A two-dimensional donor with Rashba and Dresselhaus couplings, in a Zeeman field

In effective atomic units, H = ½p² + 2.5σ_xp_y − ½σ_yp_x − ½σ_z − 1/r, with Pauli matrices σ. The Rashba and Dresselhaus constants are 1.5 and 1, with x along [110]. Enclose E, the lowest level with J_z = L_z + σ_z/2 ≡ 1/2 mod 2, in the 2D continuum.

Bounds, including intermediate ones, are rounded outwards (lower ones down, upper ones up). Gaps and percentages come from the printed numbers.

Without the attraction, H₀ has the lowest band ½p² − √((2.5p_y)² + (½p_x)² + 0.5²). At its minimum the spin makes an angle with the field whose cosine is 0.08, and the energy is E₀ = −2.5²/2 − 0.5²/12.5 = −3.145.

Absorbing the coupling into a matrix gauge field costs at most (0.25 + 6.25)/2, so the diamagnetic inequality gives E ≥ −2 − 3.25 − 0.5 = −5.75. Giving 0.22p² to the attraction puts its lowest level in this sector, n = 1/2, at −2/0.44. Then the band of H₀ − 0.22p² starts at −2.5²/1.12 − 0.56·0.5²/12.5 ≥ −5.592. Together, E ≥ −10.138. From above, the trial function e^(−λr) with n, m, spin = 1/2, 0, ↑ has ⟨H⟩ = 0.5λ² − 2λ − 0.5, and λ = 2 gives E ≤ −2.5.

To prove E ≥ ε, show that H − ε has no negative eigenvalue. For a share t of the kinetic energy, write H − ε = [t(p² + λ²)/2 − 1/r] + W. The bracket is diagonal in the Sturmians, which are Coulomb functions with the common exponent λ and ⟨1/r⟩ = 1. Its entries are tλn − 1, with n = radial nodes + |m| + ½, so only the first few are negative. If W ≥ 0, then W ≥ WP(PWP)⁻¹PW for any projector P (Aronszajn), and with P on a few Sturmians that leaves a finite matrix. For one function φ, with w = ⟨s, Wφ⟩ on each Sturmian s, the determinant changes sign, so that one negative eigenvalue is lifted, if ⟨φ, Wφ⟩ + Σw²/(tλn − 1) < 0. Sturmians left out of a table have w = 0.

Take t = 0.33, λ = 3.5 and ε = −6.9. Then the band of H₀ − 0.165p² starts at −2.5²/1.34 − 0.67·0.5²/12.5 ≥ −4.67758. That is at least ε + tλ²/2 = −4.87875, so W ≥ 0. For the single Sturmian φ with n, m, spin = 1/2, 0, ↑,
  Wφ = [1.1725/r + 0.775 + 2.5σ_xp_y − ½σ_yp_x − ½σ_z]φ.
The table has each operator's element between s and φ at λ = 1. By scaling, w is their sum with the weights 0.775/3.5 ≈ 0.22143, 2.5, −0.5 and −0.5/3.5 ≈ −0.14286, plus 1.1725 for s = φ.
s (n, m, spin) | overlap | σ_xp_y | σ_yp_x | σ_z | w | tλn − 1 | w²/(tλn − 1)
1/2, 0, ↑ | 1/2 | 0 | 0 | 1/2 | 1.212 | −0.4225 | −3.477
3/2, 0, ↑ | −1/2 | 0 | 0 | −1/2 | −0.03929 | 0.7325 | 0.0021
3/2, 1, ↓ | 0 | √2/4 | −√2/4 | 0 | 1.061 | 0.7325 | 1.537
3/2, −1, ↓ | 0 | −√2/4 | −√2/4 | 0 | −0.7071 | 0.7325 | 0.6826
The last column and ⟨φ, Wφ⟩ = 1.212 add up to −0.043 < 0. That lifts the bracket's only negative entry, so E ≥ −6.9.

A mixture φ = Σ c·s does better, at t = 0.29, λ = 3 and ε = −5.93. Then the band of H₀ − 0.145p² starts at −2.5²/1.42 − 0.71·0.5²/12.5 ≥ −4.41561. That covers ε + tλ²/2 = −4.625. With ⟨X⟩ for ⟨s, Xφ⟩ at λ = 3,
  w = ⟨s, Wφ⟩ = 2.13·n·c + 1.43⟨1⟩ + 2.5⟨σ_xp_y⟩ − 0.5⟨σ_yp_x⟩ − 0.5⟨σ_z⟩.
s (n, m, spin) | c | ⟨1⟩ | ⟨σ_xp_y⟩ | ⟨σ_yp_x⟩ | ⟨σ_z⟩ | w | tλn − 1 | w²/(tλn − 1)
1/2, 0, ↑ | 15 | 2.5000 | −1.7678 | 0.35355 | 2.5000 | 13.704 | −0.565 | −332.39
3/2, 0, ↑ | 0 | −2.5000 | 0 | 0 | −2.5000 | −2.3250 | 0.305 | 17.723
3/2, 1, ↓ | −3 | −1.5000 | 5.3033 | −5.3033 | 1.5000 | 3.4299 | 0.305 | 38.571
3/2, −1, ↓ | 2 | 1.0000 | −5.3033 | −5.3033 | −1.0000 | −2.2866 | 0.305 | 17.143
5/2, 0, ↑ | 0 | 0 | 1.76777 | −0.353553 | 0 | 4.5962 | 1.175 | 17.979
5/2, 1, ↓ | 0 | 0.86603 | 0 | 0 | −0.86603 | 1.6714 | 1.175 | 2.3775
5/2, −1, ↓ | 0 | −0.57735 | 0 | 0 | 0.57735 | −1.1143 | 1.175 | 1.06
5/2, 2, ↑ | 0 | 0 | −2.5981 | −2.5981 | 0 | −5.1962 | 1.175 | 22.979
5/2, −2, ↑ | 0 | 0 | −1.73205 | 1.73205 | 0 | −5.1962 | 1.175 | 22.979
Here Σ cw = 190.7 and the last column sums to −191.6. Their total is negative, so E ≥ −5.93.

Now P takes all Sturmians with n ≤ N. The upper bound is Rayleigh–Ritz's in the same shells, with its own λ, and both are checked in interval arithmetic.
N | functions | λ | t | lower | upper | gap/binding | seconds, given λ
1/2 | 1 | 3.5 | 0.33 | −6.9 | −2.5 | 2.0 | 0.009
3/2 | 4 | 3.5 | 0.25 | −5.77 | −4.58 | 0.55 | 0.009
5/2 | 9 | 3.5 | 0.226 | −5.46 | −5.10 | 0.17 | 0.01
9/2 | 25 | 3.5 | 0.215 | −5.3157 | −5.291 | 0.011 | 0.01
13/2 | 49 | 3.5 | 0.214 | −5.30625 | −5.30470 | 7.2e-4 | 0.02
19/2 | 100 | 3.5 | 0.214 | −5.3056560 | −5.305634 | 1.0e-5 | 0.03
27/2 | 196 | 3.5 | 0.21 | −5.305647922 | −5.305647848 | 3.4e-8 | 0.04
The binding energy obeys 2.160647848 ≤ E₀ − E ≤ 2.160647922, and relative gaps use its lower end. The earlier lower bounds fall short of the best upper one by 21% (diamagnetic inequality), 224% (shared kinetic energy), 74% (one-function projection) and 29% (mixture).

Perturbation theory from −2 adds −0.5 at first order, and −3.25 (|m| = 1) at second order. Its total, −5.750, is below the best lower bound by 21% of the binding energy.

Keeping only the lowest angular momenta, at N = 19/2 and the same λ, with t searched afresh:
max abs(m) | its weight in ψ at N = 27/2 (uncertified) | lower | upper
0 | 0.5734 | −6.7 | −2.4
1 | 0.3103 | −5.72 | −4.74
2 | 0.0895 | −5.43 | −5.17
3 | 0.0201 | −5.332 | −5.276
4 | 0.0052 | −5.3121 | −5.2985

The best Ritz function's moments (uncertified), with the first trial's in brackets, are ⟨1/r⟩ ≈ 4.27 (4.00), ⟨r⟩ ≈ 0.466 (0.500), ⟨σ_xp_y⟩ ≈ −2.37 (0), ⟨σ_yp_x⟩ ≈ 0.146 (0) and ⟨σ_z⟩ ≈ 0.337 (1.00).

Varying the Zeeman field:
Zeeman field | E₀ | binding at least | at most
0 | −3.125 | 2.0345 | 2.0346
0.25 | −3.13 | 2.0969 | 2.0970
0.5 | −3.145 | 2.1606 | 2.1607
1 | −3.205 | 2.2903 | 2.2904
2 | −3.445 | 2.5467 | 2.5468

The sector's lowest level of H + gσ_z is concave in g, and its slope is the mean ⟨σ_z⟩. So the chords between lower bounds at ±g and E ≤ −5.305647848 enclose that mean.
g | lower at g | lower at −g | mean ≥ | ≤
0.1 | −5.272851246 | −5.340189689 | 0.327 | 0.346
0.01 | −5.302289346 | −5.309023951 | 0.3358 | 0.3377
0.002 | −5.304974810 | −5.306321732 | 0.33651 | 0.33695